The mixture A₂B₂C in a one-dimensional trap, with contact forces

Two bosons A of mass 1, two bosons B of mass 3 and one particle C of mass 1 move in ℝ, each with p²/2m + ½mx² (ħ = ω = 1). A pair at distance r has V = 0 for AA, V = −3δ(r) for AB, V = −3δ(r) for AC, V = 2δ(r) for BB and V = −2δ(r) for BC. E is the ground-state energy.

Bounds, including those on the pairs' levels, are rounded outwards (lower ones down, upper ones up). The gap and percentages come from the printed numbers.

The total mass is 2 + 6 + 1 = 9. Post's identity makes H − 1/2 a sum of pair terms ½wp² + ½kr² + V, with k = mm′/9 and w = (m + m′)²/(9mm′). For gδ(r) the lowest level is η√(wk), where 2Γ(¾ − η/2)/Γ(¼ − η/2) = −γ and γ = g/(w³k)^¼.
pair | number | k | w | √(wk) | γ | η | level ≥
AA | 1 | 1/9 | 4/9 | 0.2222 | 0 | 0.5000 | 0.1111
AB | 4 | 1/3 | 16/27 | 0.4444444 | −5.845671476 | −17.0786324 | −7.5906
AC | 2 | 1/9 | 4/9 | 0.222222 | −9.5459415 | −45.559757 | −10.1244
BB | 1 | 1 | 4/9 | 0.66667 | 3.6742 | 1.23521 | 0.8234
BC | 2 | 1/3 | 16/27 | 0.44444 | −3.897114 | −7.57741 | −3.3678
So E ≥ 0.5 + 0.1111 − 4 × 7.5906 − 2 × 10.1244 + 0.8234 − 2 × 3.3678 = −55.9123.

The internal kinetic energy of A₂ and B₂ can be reshared, since any normalized mix of pᵢ − P/N, pⱼ − P′/N′ and two species' relative momentum is conjugate to r, with P and P′ their total momenta. A share s from N bosons of total mass M gives like pairs w = 4s/M, and n unlike pairs √w = Σ√(s(N − 1)²/Mn) + √((M + M′)²/9MM′n). A gives 0.001 (was 2/9) to AA, 0.606 (was 2/3) to AB and 0.393 (was 1/9) to AC; B gives 0.852 (was 2/9) to AB, 0.007 (was 2/3) to BB and 0.141 (was 1/9) to BC (0.096 s to optimize).
pair | w, rounded down | √(wk) | γ | η | level ≥
AA | 0.001 × 2 ≥ 0.0020000 | 0.01491 | 0 | 0.5000 | 0.0074
AB | [√(0.606 × 1/8) + √(0.852 × 1/24) + √(4/27)]² ≥ 0.72002 | 0.4899 | −5.0512 | −12.7475 | −6.2451
AC | [√(0.393 × 1/4) + √(1/4)]² ≥ 0.66169 | 0.27115 | −7.082571 | −25.07643 | −6.7995
BB | 0.007 × 2/3 ≥ 0.0046666 | 0.06831 | 112.0 | 1.4900 | 0.1017
BC | [√(0.141 × 1/12) + √(49/108)]² ≥ 0.61148 | 0.45147 | −3.80648 | −7.22753 | −3.2631
Now E ≥ 0.5 + 0.0074 − 4 × 6.2451 − 2 × 6.7995 + 0.1017 − 2 × 3.2631 = −44.4965.

From above take exp(−½Σar²), with a = 1.6 for AA, 8.7 for AB, 4.8 for AC, 3.4 for BB and 7.2 for BC. A pair has ⟨r²⟩ = (1/2)R and ⟨δ⟩ = 1/√(πR), where R is its resistance in a network of conductances a. Modes within A have stiffness 2 × 1.6 + 2 × 8.7 + 1 × 4.8 = 25.4 and within B have stiffness 2 × 8.7 + 2 × 3.4 + 1 × 7.2 = 31.4. Energies are rounded up.
pair | R | (1/4)a(1/m + 1/m′) | (1/4)kR | ⟨V⟩ | all such pairs
AA | 2/25.4 ≈ 0.07874 | 0.8000 | 0.0022 | 0 | 0.8022
AB | (1/2)/25.4 + (1/2)/31.4 + 1/40.56 ≈ 0.060263 | 2.9000 | 0.0051 | −6.8947 | −15.9584
AC | (1/2)/25.4 + 1/19.7854 ≈ 0.070227 | 2.4000 | 0.0020 | −6.3869 | −7.9698
BB | 2/31.4 ≈ 0.063694 | 0.5667 | 0.0160 | 4.4711 | 5.0538
BC | (1/2)/31.4 + 1/21.9243 ≈ 0.061535 | 2.4000 | 0.0052 | −4.5487 | −4.2870
With the centre of mass, E ≤ −21.8592.

So −44.4965 ≤ E ≤ −21.8592. The gap 22.6373 is 42% of the trial state's Σ|⟨V⟩| = 53.9, and resharing closed 34% of Post's. Gaussians of the unrounded widths overshoot the reshared levels by totals of 0.0011 for AA, 9.3699 for AB, 5.5402 for AC, 4.4037 for BB and 2.4078 for BC, leaving 0.9146 for the trial state's extra kinetic energy and rounding. Attraction wins, as E is below the free 2.5. Without the trap this state has internal energy −22.412 or less, so some of the atoms bind by themselves.

Changing only AB gives:
V for AB | A's share to AB | Post | reshared | upper
3δ(r) | 0.013 | −23.200 | −11.143 | 2.940
−1.5δ(r) | 0.314 | −33.094 | −23.731 | −10.485
−6δ(r) | 0.855 | −147.047 | −112.412 | −59.760